Testing a local energy with a kink for a quartic-plus-sextic potential on the line

(a) A particle on the line has H = −d²/dx² + V with V = 4x⁶ − x⁴ (ħ²/2m = 1). E₀ is its lowest energy. It is claimed that ξ = exp(|x|/2 − x²) has Hξ/ξ ≥ C = 11/8 for x ≠ 0, and hence that E₀ ≥ C. Check the argument and its conclusion.
(b) As in (a), with ξ = exp(3|x|/2 − 15x²/8) and C = 3/2.

Bounds are rounded outwards (lower ones down, upper ones up). Gaps and percentages come from the rounded numbers as printed.

(a) The ground state has no node, so work among even states. By symmetry all formulas are written for x > 0.

With W = −ξ′/ξ = 2x − 1/2 and U = V + W′ − W²,
  W′ = 2 and W² = 4x² − 2x + 1/4
  U = 4x⁶ − x⁴ − 4x² + 2x + 7/4
  U − 11/8 = 4x⁶ − x⁴ − 4x² + 2x + 3/8 = (x − 3/4)²(4x⁴ + 6x³ + 23x²/4 + 21x/4 + 41/64) + x/128 + 15/1024 ≥ 0
so the premise is right. But W jumps from 1/2 to −1/2 at the origin, which adds −δ(x) to U. The argument proves only H + δ(x) ≥ 11/8.

For real W(x), integrating ‖ψ′ + Wψ‖² by parts gives H = A†A + U, with A = d/dx + W and U = V + W′ − W² (W(0) = 0 leaves no boundary term). As A†A ≥ 0, E₀ ≥ inf U, and a number lies under U if the difference can be written with no negative term. With W = kx³ + bx² + ax, U = (4 − k²)x⁶ − 2bkx⁵ − (2ak + b² + 1)x⁴ − 2abx³ + (3k − a²)x² + 2bx + a, and inf U is largest near a = 1.58, b = −0.612 and k = 1.63. For W = 17x³/10 − 7x²/10 + 8x/5,
  W′ = 51x²/10 − 7x/5 + 8/5 and W² = 289x⁶/100 − 119x⁵/50 + 593x⁴/100 − 56x³/25 + 64x²/25
  U = 111x⁶/100 + 119x⁵/50 − 693x⁴/100 + 56x³/25 + 127x²/50 − 7x/5 + 8/5
  U − 7/5 = (x − 1/4)²[x(x − 1)²(111x/100 + 1031/200) + (5869/1600)(x − 4/5)² + 37x/8000 + 37411/640000] + (1/8)(x − 5/8)² + 37x/10240 + 13/16384 ≥ 0
so E₀ ≥ 7/5 = 1.4. That exceeds C, so the conclusion happens to be true.

Upper bound. The mean energy of any trial state is at least E₀. The state ψ = e^(−ax²/2) has ⟨xⁿ⁺²⟩/⟨xⁿ⟩ = (n + 1)/(2a), and kinetic energy a/2. So ⟨H⟩ = a/2 + 15/(2a³) − 3/(4a²), which has a minimum near a = 2.48, and a = 5/2 gives E₀ ≤ 5/4 + 12/25 − 3/25 = 161/100 = 1.61.

A more flexible state does better. Take ψ = (1 + 5x²/4)φ with φ = e^(−15x²/8), so that ψ′/φ = −75x³/16 − 5x/4. Averaging over the normalized φ², ⟨xⁿ⁺²⟩/⟨xⁿ⟩ = 2(n + 1)/15, so ⟨x²⟩ = 2/15, ⟨x⁴⟩ = 4/75, ⟨x⁶⟩ = 8/225, ⟨x⁸⟩ = 112/3375 and ⟨x¹⁰⟩ = 224/5625. Then
  norm = ⟨25x⁴/16 + 5x²/2 + 1⟩ = 1/12 + 1/3 + 1 = 17/12
  kinetic = ⟨5625x⁶/256 + 375x⁴/32 + 25x²/16⟩ = 25/32 + 5/8 + 5/24 = 155/96
  potential = ⟨25x¹⁰/4 + 135x⁸/16 + 3x⁶/2 − x⁴⟩ = 56/225 + 7/25 + 4/75 − 4/75 = 119/225
and E₀ ≤ (155/96 + 119/225)/(17/12) = 15433/10200 < 1.514.

So 1.400 ≤ E₀ ≤ 1.514, a gap of 7.6% of the zero-point energy (1.50). Numerically (uncertified) E₀ ≈ 1.4899. On the same scale the lower bound misses it by 6.0%, and the upper bounds 1.610 and 1.514 by 8.0% and 1.6%. C = 1.375 lies below the numerical E₀ by 7.7% of that scale.

(b) With W = −ξ′/ξ = 15x/4 − 3/2 and U = V + W′ − W²,
  W′ = 15/4 and W² = 225x²/16 − 45x/4 + 9/4
  U = 4x⁶ − x⁴ − 225x²/16 + 45x/4 + 3/2
  U − 3/2 = 4x⁶ − x⁴ − 225x²/16 + 45x/4 = x²(x − 1)²(4x² + 8x + 11) + 14x(x − 401/448)² + 479x/14336 ≥ 0
so the premise is right. But W jumps from 3/2 to −3/2 at the origin, which adds −3δ(x) to U. The argument proves only H + 3δ(x) ≥ 3/2.

Take ψ = (1 + x² − 2x⁴/5)φ with φ = e^(−3x²/2), so that ψ′/φ = 6x⁵/5 − 23x³/5 − x. Averaging over the normalized φ², ⟨xⁿ⁺²⟩/⟨xⁿ⟩ = (n + 1)/6, so ⟨x²⟩ = 1/6, ⟨x⁴⟩ = 1/12, ⟨x⁶⟩ = 5/72, ⟨x⁸⟩ = 35/432, ⟨x¹⁰⟩ = 35/288, ⟨x¹²⟩ = 385/1728 and ⟨x¹⁴⟩ = 5005/10368. Then
  norm = ⟨4x⁸/25 − 4x⁶/5 + x⁴/5 + 2x² + 1⟩ = 7/540 − 1/18 + 1/60 + 1/3 + 1 = 353/270
  kinetic = ⟨36x¹⁰/25 − 276x⁸/25 + 469x⁶/25 + 46x⁴/5 + x²⟩ = 7/40 − 161/180 + 469/360 + 23/30 + 1/6 = 91/60
  potential = ⟨16x¹⁴/25 − 84x¹²/25 + 8x¹⁰/5 + 39x⁸/5 + 2x⁶ − x⁴⟩ = 1001/3240 − 539/720 + 7/36 + 91/144 + 5/36 − 1/12 = 1433/3240
and E₀ ≤ (91/60 + 1433/3240)/(353/270) = 6347/4236 < 1.4984. That is less than C, so the conclusion is false.

A valid lower bound. With W = kx³ + bx² + ax, U = (4 − k²)x⁶ − 2bkx⁵ − (2ak + b² + 1)x⁴ − 2abx³ + (3k − a²)x² + 2bx + a, and inf U is largest near a = 1.58, b = −0.612 and k = 1.63. For W = 8x³/5 − 16x²/25 + 8x/5,
  W′ = 24x²/5 − 32x/25 + 8/5 and W² = 64x⁶/25 − 256x⁵/125 + 3456x⁴/625 − 256x³/125 + 64x²/25
  U = 36x⁶/25 + 256x⁵/125 − 4081x⁴/625 + 256x³/125 + 56x²/25 − 32x/25 + 8/5
  U − 57/40 = (x − 5/6)²[(x − 3/10)²(36x²/25 + 664x/125 + 60418/23125) + (22801/69375)(x − 171/755)²] + 7x³/1875 + 16x²/3375 ≥ 0
so E₀ ≥ 57/40 = 1.425.

So 1.4250 ≤ E₀ ≤ 1.4984, a gap of 4.9% of the zero-point energy (1.50). Numerically (uncertified) E₀ ≈ 1.48988. On the same scale the lower bound misses it by 4.3%, and the upper by 0.57%. C = 1.5 lies above the numerical E₀ by 0.67% of that scale.